An exciton on an ionized donor: a moment bootstrap for the energy, and which identities to add

Particles 1 and 2 move with masses 1 and 3 and charges −1 and 1, around a fixed particle 3 of charge 1. The distances of 1 and 2 from 3 are a and b, and from each other u. Throughout, ∇² stands for Σ∇ᵢ²/mᵢ and ∇f·∇g for Σ∇ᵢf·∇ᵢg/mᵢ, summed over the moving particles. E is the ground-state energy. In units with ħ = 1, in which the Coulomb energy of unit charges at unit distance is 1,
  H = −∇²/2 + V, with V = −1/a + 1/b − 1/u.
A large variational calculation gives E ≈ −0.50287 (computed), and the continuum starts at −0.5. The task is to prove a lower bound without a basis set.

The configurations are |a − b| ≤ u ≤ a + b. The cosines of the triangle's angles at 1, 2 and 3 are c₁ = (a² + u² − b²)/(2au), c₂ = (b² + u² − a²)/(2bu) and c = (a² + b² − u²)/(2ab). The lowest state is unique and has no nodes, so it is a function of a, b and u. With Δ = ∇²,
  |∇a|² = 1, |∇b|² = 1/3, |∇u|² = 4/3, ∇a·∇b = 0, ∇a·∇u = c₁, ∇b·∇u = c₂/3, Δa = 2/a, Δb = 2/(3b), Δu = 8/(3u).

Let ψ be the lowest state, ⟨X⟩ the mean of X with weight |ψ|², and g = ∇ ln ψ. For any function f, ⟨f(H − E)⟩ = 0, which after integrating by parts reads
  ⟨f|g|²/2 + f(V − E) − Δf/4⟩ = 0.
For any vector field Y, integrating by parts gives
  ⟨Y·g + div Y/2⟩ = 0,
where div(h∇v) = ∇h·∇v + hΔv. Here Y and ∇f must stay bounded near the charges, have no jumps, and grow at most like a power, so that no boundary term is left. The bootstrap keeps a few of these identities, forgets that they come from a wave function, and allows any probability distribution of the configuration and of g that satisfies them. The bound is the lowest energy of any allowed distribution. An identity that this distribution already satisfies can't improve it alone. One that it violates may not either, if other distributions tie with it. To prove a bound, add the identities with multipliers, so that f and Y become sums, and κ multiplies the virial theorem, ⟨|g|²/2 − V′/2⟩ = 0, where V′ is the derivative of V with respect to a dilation, which multiplies each term by its degree in length. Completing the square in g gives
  ⟨f(V − E) − κV′/2 − Δf/4 + div Y/2 − |Y|²/(2(f + κ))⟩ ≤ 0, provided that f ≥ 0 and f + κ ≥ 0.
So if the function in these brackets is nowhere negative with E₀ in place of E, then (E − E₀)⟨f⟩ ≥ 0, and E ≥ E₀. “Proved” means that this was verified rigorously for all configurations by Bernstein subdivision. Proved bounds are rounded down, and the gaps and their percentages come from the bounds and E as printed. Limits are for ε → 0⁺, and a vanishing probability can still add to a mean that is large there. The distributions are rounded, so they meet even the kept identities only to within about 3% of their terms.

Each round scans a list of 29 simple identities for single additions, taking each f with its matching Y. It also looks for groups, by adding all the identities up to some degree and, if they gain, dropping the least useful in turn. It sets aside additions that gain too little, are numerically doubtful, or would bring more than 8 new identities or 20 in all. Of the rest it keeps the one with the largest estimate of ln(old gap/new gap)/(n + 1), even if another has a better bound. Here n is the number of identities added, and the gap is to the computed E. Any other additions shown are picked afterwards, and only if their bounds are worse and don't nearly tie. The tests on the distributions also come afterwards, and play no part in the choice.

Start with (1), (2), (3) and (4):
  (1) f = 1: ⟨|g|²⟩/2 − ⟨1/a⟩ + ⟨1/b⟩ − ⟨1/u⟩ − E = 0.
  (2) Y = ∇a: ⟨∇a·g⟩ + ⟨1/a⟩ = 0.
  (3) Y = ∇b: ⟨∇b·g⟩ + ⟨1/b⟩/3 = 0.
  (4) Y = ∇u: ⟨∇u·g⟩ + 4⟨1/u⟩/3 = 0.
With f = 1 and Y = ∇a + 0.75∇u, E ≥ −1.63 is proved, which leaves a gap of 1.1 to the computed E.
The allowed distribution with the lowest energy is about this one (computed), which no wave function has:
  probability 0.5 at a = 2, b = 1/ε, u = 1/ε + 2 (particle 2 far away, in line on opposite sides of 3), with g = −∇a − 0.75∇u
  probability 0.5 at a = 1/ε + 2, b = 1/ε, u = 2 (both far away, in line on the same side of 3), with g = −∇a − 0.75∇u
  probability 1.5ε at a = ε, b = 2 + ε, u = 2 (particle 1 at 3, in line on the same side of 3), with g = −∇a − 0.75∇u
  probability 1.2ε at a = 2 + ε, b = 2, u = ε (particles 1 and 2 together), with g = −∇a − 0.75∇u

Round 1. Some of the candidate identities, tested on this distribution with E = −1.63:
  (5) f = u: ⟨u|g|²⟩/2 − 2⟨1/u⟩/3 − 1 − ⟨u/a⟩ + ⟨u/b⟩ − E⟨u⟩ = 0.
    Here the left side tends to +∞.
  (6) Y = u∇a: ⟨u∇a·g⟩ + ⟨u/a⟩ + ⟨c₁⟩/2 = 0.
    Here the left side tends to −∞.
  (7) f = b: ⟨b|g|²⟩/2 − ⟨1/b⟩/6 + 1 − ⟨b/a⟩ − ⟨b/u⟩ − E⟨b⟩ = 0.
    Here the left side tends to +∞.
  (8) Y = b∇a: ⟨b∇a·g⟩ + ⟨b/a⟩ = 0.
    Here the left side tends to −∞.
  (9) Y = a∇a: ⟨a∇a·g⟩ + 3/2 = 0.
    Here the left side tends to −∞.
  (10) Y = a∇u: ⟨a∇u·g⟩ + 4⟨a/u⟩/3 + ⟨c₁⟩/2 = 0.
    Here the left side tends to −∞.
  (11) The virial theorem, from ⟨[H, G]⟩ = 0 for the generator G of dilations: ⟨|g|²⟩/2 − ⟨1/a⟩/2 + ⟨1/b⟩/2 − ⟨1/u⟩/2 = 0.
    Here the left side is 1.63 − 0.88 + 0 − 0.73 ≈ 0.02.
  (12) f = u²: ⟨u²|g|²⟩/2 − 2 − ⟨u²/a⟩ + ⟨u²/b⟩ − ⟨u⟩ − E⟨u²⟩ = 0.
    Here the left side tends to +∞.
  (13) Y = u²∇a: ⟨u²∇a·g⟩ + ⟨u²/a⟩ + ⟨uc₁⟩ = 0.
    Here the left side tends to −∞.
  (14) Y = u²∇b: ⟨u²∇b·g⟩ + ⟨u²/b⟩/3 + ⟨uc₂⟩/3 = 0.
    Here the left side tends to −∞.
  (15) Y = u²∇u: ⟨u²∇u·g⟩ + 8⟨u⟩/3 = 0.
    Here the left side tends to −∞.
  (16) Y = u∇b: ⟨u∇b·g⟩ + ⟨u/b⟩/3 + ⟨c₂⟩/6 = 0.
    Here the left side tends to −∞.
  (17) Y = u∇u: ⟨u∇u·g⟩ + 2 = 0.
    Here the left side tends to −∞.
Adding identities to those kept so far would give (computed):
  (5), (6), (7), (8), (9) and (10): E ≥ −0.61
  (11): no gain (meaning under about 1% of what is left to gain)
  (12), (13), (14) and (15): E ≥ −1.53
  (5), (6), (16) and (17): E ≥ −1.50
Keep (5), (6), (7), (8), (9) and (10). Leaving one of them out would give, for example (computed):
  (5), (6), (7), (8) and (10) alone: E ≥ −0.88
With f = 1 + 2.66b + 1.71u and Y = (2.2 − 2.1a + 2.8b + 1.6u)∇a + 2∇b + (2.26 + 2a)∇u, E ≥ −0.615 is proved, which leaves a gap of 0.11.

Round 2. Some of the candidate identities:
  (18) Y = b∇b: ⟨b∇b·g⟩ + 1/2 = 0.
  (19) Y = b∇u: ⟨b∇u·g⟩ + 4⟨b/u⟩/3 + ⟨c₂⟩/6 = 0.
  (20) f = a: ⟨a|g|²⟩/2 − ⟨1/a⟩/2 − 1 + ⟨a/b⟩ − ⟨a/u⟩ − E⟨a⟩ = 0.
  (21) Y = a∇b: ⟨a∇b·g⟩ + ⟨a/b⟩/3 = 0.
Adding identities to those kept so far would give (computed):
  (19): E ≥ −0.606
  (17), (18) and (19): E ≥ −0.551
  (17): E ≥ −0.589
  (20) and (21): no gain
Keep (17), (18) and (19). Leaving one of them out would give, for example (computed):
  (17) and (18) alone: E ≥ −0.570
  (17) and (19) alone: E ≥ −0.573
With f = 1 + 2.4b + 0.58u and Y = (1.4 − a + 1.6b + 1.4u)∇a + (1.4b − 1.8)∇b + (1.5 + a + 0.8b − 0.82u)∇u, E ≥ −0.552 is proved, which leaves a gap of 0.049.
The allowed distribution with the lowest energy is about this one (computed), which no wave function has:
  probability 0.639 at a = 0.83, b = 4.19, u = 4.32 (93° apart as seen from 3), with g = −0.982∇a − 0.3∇b − 0.16∇u
  probability 0.34 at a = 2.28, b = 2.12, u = 0.86 (22° apart as seen from 3), with g = −0.564∇a − 0.18∇b − 0.724∇u
  probability 0.021 at a = 0.83, b = 1.43, u = 0.92 (37° apart as seen from 3), with g = −0.835∇a − 0.041∇b − 0.548∇u
  probability 0.3ε² at a = 1/ε² + 1/ε, b = 1/ε, u = 1/ε² (both far away, in line on the same side of 3), with g = −0.69∇a − 0.31∇u
  probability 0.24ε² at a = 1/ε, b = 1/ε² + 1/ε, u = 1/ε² (both far away, in line on the same side of 3), with g = −1.01∇a − 0.47∇b + 0.0067∇u
  probability 0.041ε² at a = ε + ε², b = ε², u = ε (both at 3, in line on the same side of 3), with g = −1.4∇a + 1.8∇b − 1.5∇u
  probability 0.014ε² at a = 1/ε, b = 1/ε + ε, u = ε (particles 1 and 2 together, both far away), with g = −0.25∇a − 0.583∇b − 0.75∇u

Round 3. Some of the candidate identities, tested on this distribution with E = −0.552:
  (11) as above.
    Here the left side is 0.598 − 0.472 + 0.184 − 0.283 ≈ 0.027.
  (16) as above.
    Here the left side is −0.448 + 0.270 + 0.108 ≈ −0.070.
  (12) as above.
    Here the left side tends to +∞.
  (13) as above.
    Here the left side tends to −∞.
Adding identities to those kept so far would give (computed):
  (11): E ≥ −0.550
  (16): E ≥ −0.549
  (12) and (13): E ≥ −0.540
Keep (12) and (13). With f = 1 + 1.33b + 0.31u + 0.06u² and Y = (1.19 − 0.64a + 0.9b + 0.8u + 0.06u²)∇a + (b − 1.77)∇b + (1.04 + 0.7a + 0.3b − 0.32u)∇u, E ≥ −0.541 is proved, which leaves a gap of 0.038.
One more round was tried, but did not end in a better proved bound.

With 15 identities, the gap is 3.4% of the first one.